Bounds without integrals for a particle on the 4-sphere

(a) A particle on the unit 4-sphere has H = −∇² + V with V = 6 cos θ − 6 cos²θ (ħ²/2m = 1), where θ is the angle from a pole. E₀ is its lowest energy. Enclose E₀ between the extremes of local energies.
(b) As in (a), with V = 6 cos θ − 16 cos²θ.

Bounds are rounded outwards (lower ones down, upper ones up). Gaps and percentages come from the rounded numbers as printed.

(a) The ground state has no node, so work among functions of θ alone. Here ∇²ψ = ψ″ + 3ψ′ cot θ, with weight sin³θ. With c = cos θ ∈ [−1, 1], V = 6c − 6c².

The positive function φ = exp(−∫W dθ) has the local energy U = Hφ/φ = V + div W − W², where div W = W′ + 3W cot θ. Barta's inequality gives E₀ ≥ inf U. If φ has finite energy, its energy is an average of U, so E₀ ≤ sup U too.

With W = (bc + a) sin θ, U = b²c⁴ + 2abc³ + (a² − b² + 5b − 6)c² + (−2ab + 4a + 6)c − a² − b, and inf U is largest near a = −1.57 and b = 0.595. For W = (3c/5 − 31/20) sin θ,
  div W = 3c² − 31c/5 − 3/5 and W² = −9c⁴/25 + 93c³/50 − 817c²/400 − 93c/50 + 961/400
  U = 9c⁴/25 − 93c³/50 − 383c²/400 + 83c/50 − 1201/400
  U + 157/40 = (c + 2/3)²[(1 − c)(99/50 − 9c/25) + 9/400] + (3c/100 + 13/400) ≥ 0
so E₀ ≥ −157/40 = −3.925.

The same form can make sup U small instead. For W = (3c/16 − 19/10) sin θ,
  div W = 15c²/16 − 38c/5 − 3/16 and W² = −9c⁴/256 + 57c³/80 − 22879c²/6400 − 57c/80 + 361/100
  U = 9c⁴/256 − 57c³/80 − 9521c²/6400 − 71c/80 − 1519/400
  −29/8 − U = (c + 2/5)²(c + 1)(993/1280 − 9c/256) + (1/8)(c + 3/5)² + (27/8000 − 13c/8000) ≥ 0
so E₀ ≤ −29/8 = −3.625. Here φ is smooth and bounded.

With W = (kc² + bc + a) sin θ, U = k²c⁶ + 2bkc⁵ + (2ak + b² − k²)c⁴ + (2ab − 2bk + 6k)c³ + (a² − 2ak − b² + 5b − 6)c² + (−2ab + 4a − 2k + 6)c − a² − b, and inf U is largest near a = −1.73, b = 0.571 and k = 0.226. For W = (11c²/50 + 57c/100 − 43/25) sin θ,
  div W = 33c³/25 + 57c²/20 − 183c/25 − 57/100 and W² = −121c⁶/2500 − 627c⁵/2500 + 4803c⁴/10000 + 5529c³/2500 − 33903c²/10000 − 2451c/1250 + 1849/625
  U = 121c⁶/2500 + 627c⁵/2500 − 4803c⁴/10000 − 2229c³/2500 + 2403c²/10000 + 801c/1250 − 8821/2500
  U + 93/25 = (c + 1)(1 − c)[(c + 1/2)²[(1 − c)(121c/2500 + 627/2500) + 3281/10000] + (27/400)(c + 5/6)²] ≥ 0
so E₀ ≥ −93/25 = −3.72.

So −3.720 ≤ E₀ ≤ −3.625, a gap of 1.1% of the zero-point energy (8.32). Numerically (uncertified) E₀ ≈ −3.6786. On the same scale the lower bounds −3.925 and −3.720 miss it by 3.0% and 0.50%, and the upper by 0.64%.

(b) With c = cos θ ∈ [−1, 1], V = 6c − 16c².

With W = (bc + a) sin θ, U = b²c⁴ + 2abc³ + (a² − b² + 5b − 16)c² + (−2ab + 4a + 6)c − a² − b, and inf U is largest near a = −1.69 and b = 1.88. For W = (2c − 8/5) sin θ,
  div W = 10c² − 32c/5 − 2 and W² = −4c⁴ + 32c³/5 + 36c²/25 − 32c/5 + 64/25
  U = 4c⁴ − 32c³/5 − 186c²/25 + 6c − 114/25
  U + 75/8 = 4c⁴ − 32c³/5 − 186c²/25 + 6c + 963/200 = (c + 3/4)²[(1 − c)(42/5 − 4c) + 191/1700] + (169/425)(c + 27/104)² ≥ 0
so E₀ ≥ −75/8 = −9.375.

The same form can make sup U small instead. For W = (7c/20 − 151/50) sin θ,
  div W = 7c²/4 − 302c/25 − 7/20 and W² = −49c⁴/400 + 1057c³/500 − 89979c²/10000 − 1057c/500 + 22801/2500
  U = 49c⁴/400 − 1057c³/500 − 52521c²/10000 − 1983c/500 − 5919/625
  −17/2 − U = (c + 3/5)²[(c + 1)(4767/2000 − 49c/400) + 149/2000] + (1/8)(c + 4/5)² + (61c/25000 + 69/12500) ≥ 0
so E₀ ≤ −17/2 = −8.5. Here φ is smooth and bounded.

With W = (kc² + bc + a) sin θ, U = k²c⁶ + 2bkc⁵ + (2ak + b² − k²)c⁴ + (2ab − 2bk + 6k)c³ + (a² − 2ak − b² + 5b − 16)c² + (−2ab + 4a − 2k + 6)c − a² − b, and inf U is largest near a = −2.33, b = 1.83 and k = 0.829. For W = (5c²/6 + 11c/6 − 7/3) sin θ,
  div W = 5c³ + 55c²/6 − 11c − 11/6 and W² = −25c⁶/36 − 55c⁵/18 + 11c⁴/9 + 209c³/18 − 215c²/36 − 77c/9 + 49/9
  U = 25c⁶/36 + 55c⁵/18 − 11c⁴/9 − 119c³/18 − 31c²/36 + 32c/9 − 131/18
  U + 26/3 = (c + 1)(1 − c)[(c + 5/8)²[(1 − c)(25c/36 + 415/144) + 1501/2304] + (425/49152 − 31c/4608)] ≥ 0
so E₀ ≥ −26/3 > −8.667.

So −8.667 ≤ E₀ ≤ −8.500, a gap of 1.2% of the zero-point energy (13.4). Numerically (uncertified) E₀ ≈ −8.5587. On the same scale the lower bounds −9.375 and −8.667 miss it by 6.1% and 0.81%, and the upper by 0.44%.